Intermediate Hamiltonians for a Green–Sellin–Zachor potential

In the continuum in three dimensions, H = −½∇² + V(r) in atomic units, with V(r) = −(1 + 30/(1 + 1.5(e^(2r) − 1)))/r. Bound the lowest level E with ℓ = 0 and with ℓ = 1, by splitting off a solvable Coulomb Hamiltonian H₀ and projecting the rest on N functions. Errors, in brackets, are relative to the binding energy.

Bounds are rounded outwards (lower ones down, upper ones up), and the Sturmians' κ and Z in the safe direction. Errors come from the printed numbers.

Write H = H₀ + W with W > 0. By Cauchy–Schwarz, W ≥ Σ|i⟩(B⁻¹)ᵢⱼ⟨j| for any N functions, where Bᵢⱼ = ⟨i|1/W|j⟩. Bazley takes H₀'s lowest eigenstates, so the levels are bounded below by those of an N×N matrix, but capped at the first level of H₀ that is left out. Ritz's upper bound uses ⟨i|W|j⟩ in place of B⁻¹. Integrals and eigenvalues are enclosed in interval arithmetic, and errors are measured from the middle of a validated node count's interval. The tables give that matrix's lowest eigenvalue, the cap, and the resulting bounds.

For ℓ = 0, −398.341583 < E < −398.341582, and the next level is between −55.648 and −55.647. The base potential −31/r leaves W = 30(1 − 2/(3e^(2r) − 1))/r. H₀'s levels begin −480.5, −961/8 and −961/18, and its first two reduced radial functions are r e^(−31r) and (1 − 31r/2)r e^(−31r/2). In the first, ⟨1/W⟩ ≈ 0.01219794, whose inverse 81.9811 replaces ⟨W⟩ ≈ 82.1916. For N = 2, with normalized functions, B ≈ [[0.01219794, −0.0004119658], [−0.0004119658, 0.01557329]] and B⁻¹ ≈ [[82.0544, 2.17061], [2.17061, 64.2699]].
N | matrix's lowest | cap | lower | Ritz | lower, next level
1 | −398.519 | −961/8 | −398.52 (0.045%) | −398.308 (0.0084%) | −120.2 (116%)
2 | −398.459 | −961/18 | −398.46 (0.030%) | −398.325 (0.0042%) | −55.85 (0.36%)
3 | −398.447 | −961/32 | −398.45 (0.027%) | −398.328 (0.0034%) | −55.83 (0.33%)
4 | −398.443 | −19.22 | −398.45 (0.027%) | −398.329 (0.0032%) | −55.80 (0.27%)
6 | −398.4393 | −961/98 | −398.440 (0.025%) | −398.330 (0.0029%) | −55.79 (0.26%)

Bound Coulomb states are not complete, but the Sturmians Sₙ, which are r e^(−κr) times Laguerre polynomials orthonormal in the weight 1/r, are. With a base −Z/r, they make H₀ + ½κ² diagonal, with entries κ(n + 1) − Z for n = 0, 1, …. Projecting W on Sₙ/r then proves E ≥ −½κ² if that diagonal plus B⁻¹ is positive, and no omitted entry is negative. Any Z ≥ 31 keeps W positive, and Z is taken about as large as the omitted entries allow. The Ritz column uses its own κ, at which −½κ² is its result. For N = 1, κ = 28.2292 and Z = 56 give the entries −27.7708 and 0.4584, and B⁻¹ ≈ 27.770866 lifts the first to 0.000066. For N = 2, κ = 28.225611 and Z = 84 give the entries −55.774389, −27.548778 and 0.676833. Then B ≈ [[0.01791217194, 0.0005729062746], [0.0005729062746, 0.01722103995]], and the sum [[0.1130366, −1.859252], [−1.859252, 30.58158]] has determinant 0.000020.
N | κ | Z | lower | Sturmian Ritz | time
1 | 28.2292 | 56 | −398.45 (0.027%) | −394.8 (0.89%) | 0.1 s
2 | 28.225611 | 84 | −398.34256 (0.00025%) | −398.291 (0.013%) | 0.4 s
From below, two Sturmians beat the best result with six bound states.

For ℓ = 1, −52.4739946 < E < −52.4739945, and the next level is between −6.373 and −6.372. With the base −31/r, H₀'s levels begin −961/8, −961/18 and −961/32, and its first two reduced radial functions are r²e^(−31r/2) and (1 − 31r/6)r²e^(−31r/3). In the first, ⟨1/W⟩ ≈ 0.01481052, whose inverse 67.5196 replaces ⟨W⟩ ≈ 68.3563. For N = 2, with normalized functions, B ≈ [[0.01481052, −0.001365562], [−0.001365562, 0.02075296]] and B⁻¹ ≈ [[67.9317, 4.46996], [4.46996, 48.4800]].
N | matrix's lowest | cap | lower | Ritz | lower, next level
1 | −52.605 | −961/18 | −53.39 (1.7%) | −51.76 (1.4%) | −53.4 (738%)
2 | −52.612 | −961/32 | −52.62 (0.28%) | −52.32 (0.29%) | −30.1 (372%)
3 | −52.593 | −19.22 | −52.60 (0.24%) | −52.383 (0.17%) | −19.3 (203%)
4 | −52.584 | −961/72 | −52.59 (0.22%) | −52.401 (0.14%) | −13.35 (109%)
6 | −52.576 | −961/128 | −52.58 (0.20%) | −52.413 (0.12%) | −7.51 (18%)
The cap sets the lower bound on E at N = 1.

With Sturmians, the entries are κ(n + 2) − Z. For N = 1, κ = 10.48 and Z = 31.4 give the entries −10.44 and 0.04, and B⁻¹ ≈ 10.4497 lifts the first to 0.0097. For N = 2, κ = 10.26 and Z = 41 give the entries −20.48, −10.22 and 0.04. Then B ≈ [[0.0474397, 0.00861068], [0.00861068, 0.0444164]], and the sum [[1.36818, −4.23554], [−4.23554, 13.1153]] has determinant 0.0043.
N | κ | Z | lower | Sturmian Ritz | time
1 | 10.48 | 31.4 | −55.0 (4.8%) | −40.5 (23%) | 0.2 s
2 | 10.26 | 41 | −52.64 (0.32%) | −50.7 (3.4%) | 0.4 s
3 | 10.2461 | 51 | −52.492 (0.034%) | −52.20 (0.52%) | 0.7 s
4 | 10.24464 | 61 | −52.4764 (0.0046%) | −52.433 (0.078%) | 0.9 s
6 | 10.2444174 | 81 | −52.474044 (0.000094%) | −52.4729 (0.0021%) | 1.6 s
From below, three Sturmians beat the best result with six bound states.